Weighted clusters for the spin-1/2 Heisenberg model on a bond-depleted simple cubic lattice, J = (0.8, 1, 1)

Spins 1/2 sit on an infinite simple cubic lattice with 1/5 of its bonds removed. Its 3D cell has five sites (A1 to A4, B), and A1(1,0,0) is A1 shifted by (1,0,0) cells. Each cell's twelve bonds form three symmetry classes:
class 1, J₁ = 0.8: A1–A1(1,0,0), A2–A2(1,0,0), A3–A3(1,0,0), A4–A4(1,0,0) (making chains)
class 2, J₂ = 1: A1–B(0,−1,0), A2–B(0,−1,1), A3–B, A4–B(0,0,1) (making four-arm stars)
class 3, J₃ = 1: A1–A2, A1–A3, A2–A4, A3–A4 (making squares)
H = Σ J Sᵢ·Sⱼ counts each bond once, with ħ = 1. Bound the ground-state energy per site, e.

Bounds are rounded outwards (lower ones down, upper ones up). Unless stated otherwise, gaps and percentages come from the printed numbers.

Let c₁, c₂, c₃ be the means of ⟨S·S⟩ over each class. Then e = 0.64 c₁ + 0.8 c₂ + 0.8 c₃. Adding angular momenta shows 4c₂ ≥ −3/2 on a four-arm star (B, A3, A1(0,1,0), A4(0,0,−1), A2(0,1,−1)), c₁ + c₂ + 2c₃ ≥ −3/2 on a four-arm star (A1, A2, A3, A1(1,0,0), B(0,−1,0)) and 2c₁ + c₂ + 2c₃ ≥ −7/4 on a five-arm star (A1, A2, A3, A1(1,0,0), A1(−1,0,0), B(0,−1,0)). Multiplying by 0.1, 0.16 and 0.24 and summing gives e ≥ −0.8100.

Any state bounds e from above. These repeat a unit along the given cell vectors, perhaps with commuting or disjoint gates on top, so that interval arithmetic can evaluate them on the infinite lattice.
optimized unit | repeated by | e ≤
ten unentangled spins | (2,0,0) (1,0,−1) (1,−1,0) | −0.56 + 10⁻⁶
ten spins with 24 commuting gates exp(−iθSᶻSᶻ), one a bond, in local axes | (2,0,0) (1,0,−1) (1,−1,0) | −0.6898
one 10-site cluster | (2,0,0) (1,0,−1) (1,−1,0) | −0.6467
two 10-site clusters joined by four 4-site gates | (2,0,0) (0,1,1) (0,1,−1) | −0.6871

For Anderson's cluster bound, spread one cell's total couplings, 3.2 for c₁, 4 for c₂ and 4 for c₃, over the matching terms in a cluster, to make an operator W. Averaged over its symmetry copies, ⟨W⟩ = 5e in the ground state, so e ≥ λ/5 for its lowest eigenvalue λ. The weights can be tuned, and other terms added with weights that cancel over equivalent places, since neither changes that average. These are six of 50 clusters tried with tuned weights, each the best trade-off of bound and simplicity in its size range, except III, picked as a weaker contrast:
I, A1 with its five neighbours and one further site: A1, A2, A3, B(0,−1,0), A2(0,0,−1), A1(1,0,0), A1(−1,0,0)
II, a class-2 bond with six of its seven neighbours and one further site: A1, B(0,−1,0), A2(0,0,−1), A2, A3, A1(1,0,0), A1(−1,0,0), A4(0,−1,−1), A4
III, a hexagon with four of its 16 neighbours: A1, A1(1,0,0), B(1,−1,0), A4(1,−1,−1), A4(0,−1,−1), B(0,−1,0), A2, A2(1,0,0), A3(0,−1,−1), A3(1,−1,−1)
IV, a class-2 bond with its seven neighbours and two further sites: A1, B(0,−1,0), A2(0,0,−1), A2, A3(0,−1,0), A1(1,0,0), A1(−1,0,0), A4(0,−1,−1), A3, A4, B
V, a class-2 bond with its seven neighbours and four further sites: A1, B(0,−1,0), A2(0,0,−1), A2, A3(0,−1,0), A1(1,0,0), A1(−1,0,0), A4(0,−1,−1), A3, A4, B, A2(1,0,0), A2(−1,0,0)
VI, a class-2 bond with its seven neighbours and five further sites: A1, B(0,−1,0), A2(0,0,−1), A2, A3(0,−1,0), A1(1,0,0), A1(−1,0,0), A4(0,−1,−1), A3, A4, A4(0,0,−1), B, A2(1,0,0), A2(−1,0,0)

The table has certified lower bounds on e, with the number of free weights in brackets. The gap is from a row's best bound to the best trial state's energy, relative to that energy's magnitude, 0.6898.
cluster | sites | bonds by class | equal weights | tuned weights | added pair terms | added four-site terms | gap | seconds
I | 7 | 2+2+2 | −0.8812 | −0.8117 (2) | −0.8117 (3) | none free | 18% | <0.1
II | 9 | 2+3+4 | −0.8926 | −0.8001 (5) | −0.7980 (8) | −0.7980 (9) | 16% | 0.2
III | 10 | 4+4+4 | −0.9430 | −0.9084 (1) | none free | none free | 32% | 0.3
IV | 11 | 2+5+4 | −0.8826 | −0.7874 (7) | −0.7785 (18) | −0.7782 (41) | 13% | 2
V | 13 | 4+5+6 | −0.8635 | −0.7789 (9) | −0.7629 (25) | not run | 11% | 4
VI | 14 | 4+6+7 | −0.8716 | −0.7788 (11) | −0.7627 (35) | not run | 11% | 8
On VI, tuned weights close 51% of the gap from −0.8716 and added pair terms 8.9%. The 9 sites of II beat the 10 of III by 0.1104.

Number the sites of V from 1 to 13. Each row's terms share its weight evenly.
for | terms | equal weight | mean in a ground state of that W | tuned weight
c₁ | 1–6, 1–7 | 1.6 | −0.376 | 2.85
c₁ | 4–12, 4–13 | 1.6 | −0.375 | 0.35
c₂ | 1–2 | 0.8 | −0.199 | 2.22
c₂ | 2–3 | 0.8 | −0.403 | 0.52
c₂ | 2–5 | 0.8 | −0.403 | 0.52
c₂ | 2–8 | 0.8 | −0.403 | 0.52
c₂ | 9–11 | 0.8 | −0.547 | 0.22
c₃ | 1–4 | 2/3 | −0.311 | 1.74
c₃ | 1–9 | 2/3 | −0.228 | 1.72
c₃ | 4–10 | 2/3 | −0.341 | 0.2
c₃ | 6–12, 7–13 | 4/3 | −0.535 | 0.18
c₃ | 9–10 | 2/3 | −0.380 | 0.16
Equal weights let c₂ be −0.547 on 9–11 but −0.199 on the equivalent 1–2. Tuning gives these two terms the weights 0.22 and 2.2, and both means become −0.361 in a mixture of the tuned W's lowest states. For total Sᶻ = 1/2, 3/2, 5/2, 7/2, 9/2, W's lowest levels are −3.8945, −3.8945, −3.7185, −3.4551, −3.0757, and no other sector goes below the least of them. With these rounded weights, interval Cholesky factorization proves W ≥ −3.8945, so e ≥ −0.7789.

That optimum still tells apart operators that the lattice makes equivalent. Added terms equalize the sets (a), (b) and (c) in turn, each the best of up to four tried, using five of the 16 further free weights.
set | added terms | mean just before its turn | weight
(a) | S·S on 1–12, 1–13 | 0.207 | −1.95
(a) | S·S on 4–6, 4–7 | 0.245 | 0.7
(a) | S·S on 6–9, 7–9 | 0.240 | 0.9
(a) | S·S on 10–12, 10–13 | 0.244 | 0.35
(b) | S·S on 1–10 | 0.201 | −0.65
(b) | S·S on 4–9 | 0.243 | 0.65
(c) | S·S on 1–11 | 0.175 | −0.35
(c) | S·S on 2–4 | 0.230 | 0.35
The twelve earlier weights are now 3.26, −0.06, 2.51, 0.48, 0.46, 0.48, 0.07, 1.97, 1.99, 0.01, −0.02, 0.05. With this rounding, W ≥ −3.8372, so e ≥ −0.7675, a gain of 0.0114. With unrounded weights, the three steps bring 57%, 21% and 22% of the gain. The table's −0.7629 comes from a separate certificate, with all 25 free weights tuned to seven decimals.

The best lower bound is the table's entry for VI with added pair terms, whose certificate isn't printed. So −0.7627 ≤ e ≤ −0.6898, which is 0.1298 to 0.2027 below the unentangled state's −0.56. Quantum Monte Carlo on 800 sites at temperature 1/40 gives an uncertified −0.7068 ± 0.0001, 77% of the way from the lower bound to the upper.
uncertified mean | optimum of cluster VI | best trial state | difference × coefficient in e
c₁ | −0.3276 | −0.2824 | 0.0289
c₂ | −0.3455 | −0.3216 | 0.0191
c₃ | −0.3458 | −0.3148 | 0.0248
The last column adds up to 0.0728, which differs from cluster VI's gap of 0.0729 owing to rounding.

Retuning cluster V, without added terms, at other values of J₃ gives these bounds, beside its uncertified means:
J₃ | e ≥ | c₁ | c₂ | c₃
0.25 | −0.6047 | −0.42 | −0.37 | −0.20
0.5 | −0.6523 | −0.39 | −0.37 | −0.27
0.75 | −0.7118 | −0.36 | −0.37 | −0.32
1.25 | −0.8513 | −0.31 | −0.36 | −0.37
1.5 | −0.9273 | −0.29 | −0.35 | −0.39
2 | −1.0871 | −0.26 | −0.33 | −0.41
Used as a trial state at another J₃, the original ground state has energy e + (0.8 c₃)(J₃ − 1), which can't be below that row's bound. Since e ≤ −0.6898, J₃ = 2 gives c₃ ≥ (−1.0871 + 0.6898)/0.8 ≥ −0.497 and J₃ = 0.25 gives c₃ ≤ (−0.6047 + 0.6898)/(−0.6) ≤ −0.141.